Ground-state energy in 7 dimensions of matter with the Yukawa repulsion exp(−10r)/r

Identical classical particles lie in 7 dimensions at mean density 1, with the pair energy v(r) = exp(−10r)/r. Bound e₀, the infimum of the energy per particle e over all periodic configurations, with any cell and any number of particles in it.

Bounds are rounded outwards (lower ones down, upper ones up). Gaps come from the printed bounds.

The potential is a mixture of Gaussians, v = ∫ exp(−τr²) dμ with dμ = exp(−25/τ) dτ/√(πτ). Each is positive and has a positive transform, so it contributes at least the larger of 0 and [(π/τ)^(7/2) − 1]/2. So split v at τ = π into the narrow part s and the wide part w, with ŵ(k) = ∫₀^π (π/τ)^(7/2) exp(−π²k²/τ) dμ. Poisson summation gives
e = b + ½ Σ n s(r) + ½ Σ m ŵ(k),
where n is the mean number of partners at distance r, m ≥ 0 is the Bragg intensity at |k| > 0 (1 for each reciprocal vector of a lattice), and transforms use exp(−2πik·x). Both sums are nonnegative, as in Onsager's argument, so e₀ ≥ b = [ŵ(0) − w(0)]/2 ≈ (0.0000564158 − 0.0000375385)/2, which rounds down to 0.000009438.

The lowest six of 8 crystals, with both sums taken over all shells and their tails bounded:
crystal | first two r (n) | ½ Σ n s | first two k (m) | ½ Σ m ŵ | e, at most
D₇⁺ | 1.323 (64), 1.414 (84) | 0.000050022 | 1.323 (64), 1.414 (84) | 0.000006223 | 0.00006569
E₇ | 1.346 (126), 1.903 (756) | 0.00005209 | 1.287 (56), 1.486 (126) | 0.00000644 | 0.00006797
E₇* | 1.287 (56), 1.486 (126) | 0.00005571 | 1.346 (126), 1.903 (756) | 0.00000640 | 0.00007155
D₇ | 1.281 (84), 1.811 (574) | 0.000074479 | 1.104 (14), 1.461 (128) | 0.000008033 | 0.00009196
A₇ | 1.219 (56), 1.724 (420) | 0.00010210 | 1.085 (16), 1.421 (56) | 0.00000928 | 0.00012082
D₇* | 1.104 (14), 1.461 (128) | 0.000109311 | 1.281 (84), 1.811 (574) | 0.000007742 | 0.00012650

The sums can't both be small. For any radial Schwartz function g, Σ n g(r) − Σ m ĝ(k) = ĝ(0) − g(0), so g ≤ s and ĝ ≥ −ŵ give Cohn and Kumar's bound e₀ ≥ b + [ĝ(0) − g(0)]/2. One shell, the same in r and k, satisfies this identity for every cubic in x = πr² times e⁻ˣ if 8x² − 66x + 99 = 0 and n = m = eˣ/((4/7)x − 1). The larger root is x = 6.279, so r = 1.4138 and n = 206.1. A cubic can thus gain at most (206.1/2)(3.686×10⁻⁷ + 5.301×10⁻⁸), which rounds up to 4.35×10⁻⁵. With x = πr² and y = πk², the transform takes x, x², x³ times e⁻ˣ to 3.5 − y, 15.75 − 9y + y², 86.625 − 74.25y + 16.5y² − y³ times e⁻ʸ. So
g = (8.27×10⁻⁵ + (1.62×10⁻⁵)x + (1.28×10⁻⁵)x² − (2×10⁻⁶)x³) e⁻ˣ has
ĝ = (0.00016775 + (1.71×10⁻⁵)y − (2.02×10⁻⁵)y² + (2×10⁻⁶)y³) e⁻ʸ.
Interval arithmetic proves both inequalities for this pair, which gains 4.2525×10⁻⁵: e₀ ≥ 0.000051.

Optimized polynomials, verified in the same way. Gaps are relative to the upper bound. The shells (uncertified) are the first with a weight over 0.001 in the relaxed optimum, the cheapest n, m ≥ 0 that obey Poisson's formula to that degree. No configuration need have them.
degree | r (n) | k (m) | lower bound | gap | seconds
3 | 1.414 (206) | 1.414 (206) | 0.0000528 | 20% | 0.07
7 | 1.374 (154), 2.037 (1574) | 1.374 (154), 2.037 (1574) | 0.00006102 | 7.1% | 0.09
11 | 1.368 (147), 1.988 (1161) | 1.368 (147), 1.988 (1161) | 0.00006233 | 5.1% | 0.08
19 | 1.366 (145), 1.972 (1041) | 1.366 (145), 1.972 (1041) | 0.00006269 | 4.6% | 0.1
31 | 1.366 (145), 1.971 (1031) | 1.366 (145), 1.971 (1031) | 0.00006272 | 4.5% | 0.2
So 0.00006272 ≤ e₀ ≤ 0.00006569.

On the D₇⁺ crystal, the slack n (s − g)/2 or m (ŵ + ĝ)/2 of the last g is shared as 36.4% at r = 1.323, 26.6% at r = 1.414, 1.5% at r = 1.936, 17.5% at k = 1.323, 14.7% at k = 1.414, 1.3% at k = 1.936 and 2.0% farther out.

With the g of degree 31, Σ n (s − g) is at most twice the gap of 2.97×10⁻⁶ in any configuration at least as good as the best crystal here. For r ≤ 1.1, s − g ≥ 7.4×10⁻⁶, so a particle averages at most 0.81 partners there, where an ideal gas has 9.2.